Temple's bound with a proved gap for a 12-site piece of the triangular lattice in the Hubbard model

The sites, with one orbital each, lie on a triangular grid:

   1   2
 3   4   5   6
   7   8   9  10
    11      12

The 22 nearest-neighbour bonds are 1–2, 3–4–5–6, 7–8–9–10, 1–3, 1–4, 2–4, 2–5, 3–7, 4–7, 4–8, 5–8, 5–9, 6–9, 6–10, 7–11, 8–11, 9–12 and 10–12. The Hamiltonian is H = −t Σ hᵢⱼ + U Σ nᵢ↑nᵢ↓, where hᵢⱼ = Σσ (c†ᵢσ cⱼσ + h.c.) hops along a bond. Here t = −1 and U = 1, so energies are in units of |t|.

With six electrons and total spin 0, this finite lattice model has 15,730 multiplets, with energies E₀ ≤ E₁ ≤ …. We bound E₀ from both sides, using only products of the Hamiltonian with vectors.

Bounds are rounded outwards: lower ones (including Temple's ρ) down, and upper ones (the mean energies) up. Differences and percentages come from the printed numbers.

Temple's inequality says that a state with mean energy m and variance σ² gives E₀ ≥ m − σ²/(ρ − m), provided that m < ρ ≤ E₁. It follows from ⟨(H − E₀)(H − ρ)⟩ ≥ 0. A Ritz value for E₁ is an upper bound, so it can't serve as ρ. But the repulsion is positive, so no level Eⱼ falls as U grows, and at U = 0 all are known. The one-electron levels are −2.1727, −2.1012, −1.6166, −1.5191, −1.1214, −0.7410, −0.2935, 0.0791, 1.0072, 1.6306, 2.7464 and 4.1022. Listing their occupations from the lowest up, the free singlets begin:

level | occupations | energy
E₀ | 222 | −11.7810
E₁ | 2211 | −11.6835
E₂ | 2202 | −11.5860
E₃ | 22101 | −11.2858
E₄ | 2121 | −11.1989
E₅ | 22011 | −11.1883
E₆ | 1221 | −11.1274
E₇ | 2112 | −11.1014
E₈ | 1212 | −11.0299
E₉ | 221001 | −10.9054
E₁₀ | 220101 | −10.8079
E₁₁ | 21201 | −10.8012
E₁₂ | 22002 | −10.7906
E₁₃ | 12201 | −10.7297

The free E₁ gives ρ = −11.684, but at U = 1 the best trial state has m = −11.083477, which is above it. So start from E₁₃ ≥ −10.730 and raise U in steps, with the start and the steps planned from the numerical low spectrum up to the final U. Eⱼ ≥ x means that at most j levels lie below x, so finding i of them in a window under x leaves at most j − i below the window, there and at all larger U. Residuals verify each value to 10⁻⁴ (0.7 s in all, without the planning).

U | known | eigenvalues found below that | conclusion
0.05 | E₁₃ ≥ −10.730 | −10.7446, −10.7575, −10.7588 | E₁₀ ≥ −10.759
0.15 | E₁₀ ≥ −10.759 | −10.7738 | E₉ ≥ −10.774
0.25 | E₉ ≥ −10.774 | −10.8059 | E₈ ≥ −10.806
0.35 | E₈ ≥ −10.806 | −10.8327, −10.8513, −10.8914, −10.9082, −10.9822 | E₃ ≥ −10.983
0.65 | E₃ ≥ −10.983 | −11.0186 | E₂ ≥ −11.019
0.9 | E₂ ≥ −11.019 | −11.0238 | E₁ ≥ −11.024

So ρ = −11.024 is valid at U = 1, whereas such a chain from E₉ or E₁₀ is estimated to end near −11.15 or −11.09. The trial states are Lanczos vectors grown from the free ground singlet, which has Σ⟨nᵢ↑nᵢ↓⟩ = 0.0503 + 0.0159 + 0.0974 + 0.1037 + 0.1545 + 0.0755 + 0.0935 + 0.1217 + 0.0617 + 0.0462 + 0.0197 + 0.0079 = 0.8480, and so m ≈ −11.7810 + 1×0.8480. The tridiagonal matrix begins with −10.93, −5.30, −3.45, −2.33, 1.49 on its diagonal and 0.73, 3.25, 3.98, 4.76 beside it. Lehmann's bound is Temple's for the vector of the same Krylov space that makes it highest. Widths are shares of the 0.151 that m gains in all.

Lanczos steps | m ≥ E₀ | σ² | ρ − m | Temple | width | Lehmann | width
0 | −10.932 | 0.533 | −0.092 | no bound | – | no bound | –
1 | −11.02583 | 0.16867 | 0.00183 | −103.2 | 61042% | −101.5 | 59917%
2 | −11.05477 | 0.0783 | 0.03077 | −13.60 | 1686% | −12.86 | 1196%
3 | −11.0677 | 0.0483 | 0.0437 | −12.18 | 737% | −11.68 | 405%
4 | −11.073 | 0.0252 | 0.049 | −11.59 | 342% | −11.34 | 177%
6 | −11.078 | 0.0100 | 0.054 | −11.27 | 127% | −11.154 | 50%
8 | −11.07989 | 0.00470 | 0.05589 | −11.164 | 56% | −11.110 | 20%
10 | −11.081 | 0.00367 | 0.057 | −11.146 | 43% | −11.097 | 11%
12 | −11.0820 | 0.00291 | 0.0580 | −11.133 | 34% | −11.0915 | 6.3%
15 | −11.0828 | 0.000896 | 0.0588 | −11.099 | 11% | −11.0869 | 2.7%
20 | −11.08320 | 0.000322 | 0.05920 | −11.0887 | 3.6% | −11.08410 | 0.60%
25 | −11.08340 | 0.000176 | 0.05940 | −11.0864 | 2.0% | −11.08374 | 0.23%
30 | −11.08346 | 0.0000395 | 0.05946 | −11.08413 | 0.44% | −11.08358 | 0.079%
40 | −11.083477 | 0.00000017 | 0.059477 | −11.083480 | 0.0020% | −11.083479 | 0.0013%

Taking E₀ ≈ −11.083477, after eight steps the upper bound is off by 0.00359 and Temple's by 0.081. The inequality allows the admixed states to sit at ρ, 0.0595 above E₀, while their typical excitation energy σ²/(m − E₀) is 0.00470/0.00359 ≈ 1.3. The numerical E₁ ≈ −10.963 in place of ρ would narrow Temple's last bracket by a factor of 2.03. Temple's last bound is −11.083480, and Lehmann's best gives −11.083479 ≤ E₀ ≤ −11.083477. This singlet is nondegenerate, with the next at least 0.059477 higher.